Ten impenetrable particles of unequal masses

Point particles of masses 1, 1, 3, 6, 1, 1, 6, 6, 1 and 6 keep that order in a hard box of length 1. H = −Σ(1/mᵢ)∂ᵢ², and ψ vanishes at every contact, so this is a billiard in a 10-simplex. Bound its ground energy E, in units of π².

Bounds are rounded outwards (lower ones down, upper ones up). Percentages come from the printed bounds.

Equal masses m are free fermions with E = 385/m, and adding mass lowers E, so 385/6 ≤ E ≤ 385.

Let s₀, …, s₁₀ be the gaps. Their product φ is positive, and its local energy Hφ/φ, whose minimum is a lower bound (Barta), is 2/(s₀s₁) + 2/(s₁s₂) + 2/(3s₂s₃) + 1/(3s₃s₄) + 2/(s₄s₅) + 2/(s₅s₆) + 1/(3s₆s₇) + 1/(3s₇s₈) + 2/(s₈s₉) + 1/(3s₉s₁₀). Apply AM–GM with the weights (8, 6, 4, 2, 7, 7, 3, 3, 8, 4)/52. The resulting monomial is least at s = (8, 14, 10, 6, 9, 14, 10, 6, 11, 12, 4)/104, so π²E ≥ 8×52³/(4⁴·6¹⁸·7¹⁴·8²⁴·9⁹·10²⁰·11¹¹·12¹⁸·14²⁸·18⁶·24⁴)^(1/52), or E ≥ 121.6.

Dropping the kinetic energy of every (k + 1)-th particle turns it into a wall that may stand anywhere. A block between walls costs e/length², and by Hölder the blocks together cost at least (Σ∛e)³. Unequal blocks are triangles and tetrahedra, certified by finite elements. Their e and all cube roots are rounded down.

k | frozen particles | blocks' masses and e | cost
1 | 1, 3, 5, 7, 9 | (1) 1; (6) 1/6; (1) 1; (6) 1/6; (6) 1/6 | (1 + 0.550 + 1 + 0.550 + 0.550)³ ≥ 48.62
1 | 2, 4, 6, 8, 10 | (1) 1; (3) 1/3; (1) 1; (6) 1/6; (1) 1 | (1 + 0.693 + 1 + 0.550 + 1)³ ≥ 76.38
2 | 1, 4, 7, 10 | (1, 3) 3.111; (1, 1) 5; (6, 1) 2.475 | (1.459 + 1.709 + 1.352)³ ≥ 92.34
2 | 2, 5, 8 | (1) 1; (3, 6) 1.214; (1, 6) 2.475; (1, 6) 2.475 | (1 + 1.066 + 1.352 + 1.352)³ ≥ 108.5
2 | 3, 6, 9 | (1, 1) 5; (6, 1) 2.475; (6, 6) 5/6; (6) 1/6 | (1.709 + 1.352 + 0.941 + 0.550)³ ≥ 94.32
3 | 1, 5, 9 | (1, 3, 6) 6.090; (1, 6, 6) 5.220; (6) 1/6 | (1.826 + 1.734 + 0.550)³ ≥ 69.42
3 | 2, 6, 10 | (1) 1; (3, 6, 1) 6.416; (6, 6, 1) 5.220 | (1 + 1.858 + 1.734)³ ≥ 96.82
3 | 3, 7 | (1, 1) 5; (6, 1, 1) 8.718; (6, 1, 6) 4.941 | (1.709 + 2.058 + 1.703)³ ≥ 163.6
3 | 4, 8 | (1, 1, 3) 10.12; (1, 1, 6) 8.718; (1, 6) 2.475 | (2.163 + 2.058 + 1.352)³ ≥ 173.0

Each particle moves in k of its k + 1 rows, so E ≥ 48.62 + 76.38 ≥ 125.0, E ≥ (92.34 + 108.5 + 94.32)/2 ≥ 147.5 and E ≥ (69.42 + 96.82 + 163.6 + 173.0)/3 ≥ 167.6. From above, try Πsᵃ, with a power a for each gap.

gap | adjacent Σ1/m | a | Σ(1/m)/(2a − 1) | mean s
s₀ | 1 | 3/2 | 1/2 | 4/42.5 = 0.094
s₁ | 1 + 1 = 2 | 7/4 | 4/5 | 4.5/42.5 = 0.106
s₂ | 1 + 1/3 = 4/3 | 3/2 | 2/3 | 4/42.5 = 0.094
s₃ | 1/3 + 1/6 = 1/2 | 5/4 | 1/3 | 3.5/42.5 = 0.082
s₄ | 1/6 + 1 = 7/6 | 3/2 | 7/12 | 4/42.5 = 0.094
s₅ | 1 + 1 = 2 | 7/4 | 4/5 | 4.5/42.5 = 0.106
s₆ | 1 + 1/6 = 7/6 | 3/2 | 7/12 | 4/42.5 = 0.094
s₇ | 1/6 + 1/6 = 1/3 | 1 | 1/3 | 3/42.5 = 0.071
s₈ | 1/6 + 1 = 7/6 | 3/2 | 7/12 | 4/42.5 = 0.094
s₉ | 1 + 1/6 = 7/6 | 3/2 | 7/12 | 4/42.5 = 0.094
s₁₀ | 1/6 | 1 | 1/6 | 3/42.5 = 0.071

With Σ(2a + 1) = 42.5 and the fourth column's sum, Dirichlet's integral gives π²E ≤ 41.5×40.5×(89/15)/4. A polynomial factor improves on it:

degree | terms | E ≤ | excess over 173.0 | time
0 | 1 | 252.7 | 46% | 9 ms
1 | 11 | 245.4 | 42% | 9 ms
2 | 66 | 226.8 | 31% | 20 ms
3 | 286 | 220.7 | 28% | 0.2 s

So 173.0 ≤ E ≤ 220.7, where the lower bound is the cost of freezing particles 4 and 8, since each row is a bound by itself. The last trial state has the mean gaps (0.092, 0.115, 0.100, 0.074, 0.097, 0.115, 0.097, 0.066, 0.095, 0.095, 0.054).